Sums of squares for the gap of a 6-state chain with a matrix-product ground state

On an infinite chain with the states |0⟩, |1⟩, |2⟩, |3⟩, |4⟩, |5⟩, Ω has amplitudes ⋯A(s₁)A(s₂)⋯, where
A(0) = [[2,0,0], [0,3,0], [0,0,2]]
A(1) = [[0,1,0], [0,0,2], [0,0,0]]
A(2) = [[0,0,0], [1,0,0], [0,2,0]]
A(3) = [[0,2,0], [0,0,−1], [0,0,0]]
A(4) = [[0,0,0], [2,0,0], [0,−1,0]]
A(5) = [[1,0,0], [0,−1,0], [0,0,−1]]
In H = Σhᵢ, each h projects 2 adjacent sites on the kernel of their density matrix in Ω. Bound the bulk gap Δ.

All bounds are rounded outwards (lower ones down, upper ones up). The percentage width comes from the printed bounds, as does the percentage after “at least”, which is rounded down.

The entries of A(s₁)A(s₂) give the 2-site states that occur in Ω:
(1,1): 4|00⟩ + 2|05⟩ + |12⟩ + 2|14⟩ + 2|32⟩ + 4|34⟩ + 2|50⟩ + |55⟩
(1,2): 2|01⟩ + 4|03⟩ + 3|10⟩ − |15⟩ + 6|30⟩ − 2|35⟩ + |51⟩ + 2|53⟩
(1,3): 2|11⟩ − |13⟩ + 4|31⟩ − 2|33⟩
(2,1): 3|02⟩ + 6|04⟩ + 2|20⟩ + |25⟩ + 4|40⟩ + 2|45⟩ − |52⟩ − 2|54⟩
(2,2): 9|00⟩ − 3|05⟩ + 4|12⟩ − 2|14⟩ + |21⟩ + 2|23⟩ − 2|32⟩ + |34⟩ + 2|41⟩ + 4|43⟩ − 3|50⟩ + |55⟩
(2,3): 6|01⟩ − 3|03⟩ + 4|10⟩ − 2|15⟩ − 2|30⟩ + |35⟩ − 2|51⟩ + |53⟩
(3,1): 2|22⟩ + 4|24⟩ − |42⟩ − 2|44⟩
(3,2): 4|02⟩ − 2|04⟩ + 6|20⟩ − 2|25⟩ − 3|40⟩ + |45⟩ − 2|52⟩ + |54⟩
(3,3): 4|00⟩ − 2|05⟩ + 4|21⟩ − 2|23⟩ − 2|41⟩ + |43⟩ − 2|50⟩ + |55⟩
They span 9 of 36 dimensions. Products of length 2 span all 3×3 matrices and 3 sites have exactly 9 zero-energy states. So on any longer stretch those differ only by their end indices, and Ω is the infinite chain's only one. The range of h, split into the parts P that it does not mix, is the orthogonal complement, spanned by these vectors:
P₁: |05⟩ − |50⟩; |14⟩ − |32⟩; |23⟩ − |41⟩; |05⟩ − |12⟩ − |14⟩ + |43⟩ + |55⟩; |00⟩ − |12⟩ − |21⟩ − |34⟩ − |43⟩ + |55⟩; |14⟩ + |21⟩ + |23⟩ + |32⟩ − |34⟩ + |41⟩; |05⟩ + |12⟩ − |14⟩ − |32⟩ − |41⟩ − |43⟩ + |55⟩; |05⟩ + |12⟩ − |21⟩ − |23⟩ − |34⟩ − |41⟩ + |43⟩ + |55⟩; |00⟩ + |05⟩ − |23⟩ − |32⟩ − |34⟩ + |50⟩ − 2|55⟩
P₂: |01⟩ − |10⟩ + |51⟩; |03⟩ − |30⟩ + |53⟩; |01⟩ + |03⟩ − |10⟩ − |51⟩ − |53⟩; |03⟩ + |10⟩ − |30⟩ + |51⟩ − |53⟩; |01⟩ + 2|15⟩ − |35⟩ − |53⟩; |15⟩ + |30⟩ + 2|35⟩ − |51⟩
P₃: |02⟩ − |20⟩ − |25⟩; |04⟩ − |40⟩ − |45⟩; |02⟩ − |04⟩ + |25⟩ + |40⟩ − |45⟩; |02⟩ − |20⟩ + |25⟩ − |40⟩ + |45⟩; |04⟩ − |25⟩ + |52⟩ + 2|54⟩; |20⟩ − |45⟩ + 2|52⟩ − |54⟩
P₄: |11⟩ + |33⟩; |11⟩ − |31⟩ − |33⟩; |11⟩ + 2|13⟩
P₅: |22⟩ + |44⟩; |22⟩ − |24⟩ − |44⟩; |22⟩ + 2|42⟩

The transfer map E(X) = ΣA(s)XA(s)ᵀ is [[5,5,0], [5,10,5], [0,5,5]] on X₁₁,X₂₂,X₃₃, 5 on X₁₂ (likewise transposed), 3 on X₁₃ (likewise transposed) and 7 on X₂₃ (likewise transposed). From x(x − 3)²(x − 5)³(x − 7)²(x − 15) = 0 its top eigenvalue is λ = 15, with left eigenvector L = diag(1, 2, 1) and right R = diag(1, 2, 1). The next in modulus is 7, so the correlation length is 1.31.

One site has density matrix [[22,0,0,0,0,−6], [0,5,0,0,0,0], [0,0,5,0,0,0], [0,0,0,5,0,0], [0,0,0,0,5,0], [−6,0,0,0,0,3]]/45. A single mode Σₓe^(ikx)(Oₓ − ⟨O⟩)Ω is orthogonal to Ω, so Δ is at most its energy f/S, where f and S are the Fourier sums over all x of ⟨O₀†HOₓ⟩ and of the connected Cₓ = ⟨O₀†Oₓ⟩. The 9 best distinct bounds from the |s⟩⟨t|, with k the best multiple of π/2 or π/3 for each O:
O | ⟨O⟩ | C₀, C₁, C₂ | f | k | S | Δ ≤
|0⟩⟨1| | 0 | 1/9, 2/45, 22/1125 | 0.104 + 0.0198 cos k | 0 | 61/225 | 0.457
|0⟩⟨3| | 0 | 1/9, 2/45, 2/125 | 0.1068 + 0.02789 cos k | 0 | 113/450 | 0.537
|0⟩⟨5| | −2/15 | 11/225, 2/135, 4/2025 | 0.05687 + 0.01440 cos k | 0 | 19/225 | 0.844
|1⟩⟨0| | 0 | 22/45, 2/45, 22/1125 | 0.5792 − 0.1467 cos k | 0 | 146/225 | 0.667
|1⟩⟨1| | 1/9 | 8/81, −19/2025, −4/2025 | 0.134 − 0.0508 cos k | 0 | 2/27 | 1.13
|1⟩⟨2| | 0 | 1/9, 8/675, 8/3375 | 0.163 − 0.0177 cos k | 0 | 19/135 | 1.04
|1⟩⟨5| | 0 | 1/15, 1/225, 23/10125 | 0.08502 − 0.01948 cos k | 0 | 19/225 | 0.777
|3⟩⟨0| | 0 | 22/45, 2/45, 2/125 | 0.61244 − 0.11121 cos k | 0 | 283/450 | 0.798
|3⟩⟨5| | 0 | 1/15, −1/225, −13/10125 | 0.08871 − 0.03517 cos k | 0 | 49/900 | 0.984
Optimizing a plane wave of one tensor B that replaces the A's on 1, 2 sites (45, 270 parameters, 0.2 s) gives Δ ≤ 0.225, 0.219 at k = 0.

Lower bounds. Let εₘ be the least nonzero level of m consecutive terms with open ends. Terms more than 1 apart commute, so their products are ≥ 0, and ‖h‖ ≤ 1. Squaring the block and adding its translates, as Knabe did, then gives Δ ≥ (mεₘ − 1)/(m − 1). Gosset and Mozgunov's weights j(m + 1 − j) on the terms give (25/18)(ε₃ − 3/10) at m = 3. More flexibly, a semidefinite program makes Σᵢⱼhᵢhⱼ/(m − |i − j|) − γΣhᵢ/m + Y⊗1 − 1⊗Y ≥ 0 on the block, where Y acts on the excited states of m − 1 terms, within each class of strings that they connect. Over all translates Y cancels and only distant products are missing, so H² ≥ γH and Δ ≥ γ.
m | largest matrix | εₘ ≥ | Knabe | Gosset–Mozgunov | unknowns in Y | γ | seconds
2 | 56 | 0.4501 | none | none | 99 | 0.0111 | 0.2
3 | 304 | 0.3743 | 0.0614 | 0.103 | 4217 | 0.185 | 30

What mattered at m = 2. Each version of that inequality is limited by a worst block state (uncertified), whose products at distance 0, 1, … add up to about the best γ, in units of its energy.
version | % of its energy in the leading parts of h | products by distance | γ
Y = 0 | P₁: 54, P₄: 15, P₅: 15, P₂: 8, the rest: 8 | 1.000, −1.100 | none
full | P₁: 53.0, P₂: 15.5, P₃: 15.5, P₄: 8.0, the rest: 8.0 | 1.0000, −0.9889 | 0.0111
The best trial state puts 28, 27, 27, 9, 9% of its energy in P₁, P₂, P₃, P₄, P₅ (averaged over 2 degenerate ones).

So 0.185 ≤ Δ ≤ 0.219, a width of 16% of the upper bound. The level ε₃ exceeds Δ by at least 70%. A ring of 5 sites has gap 0.209 (uncertified).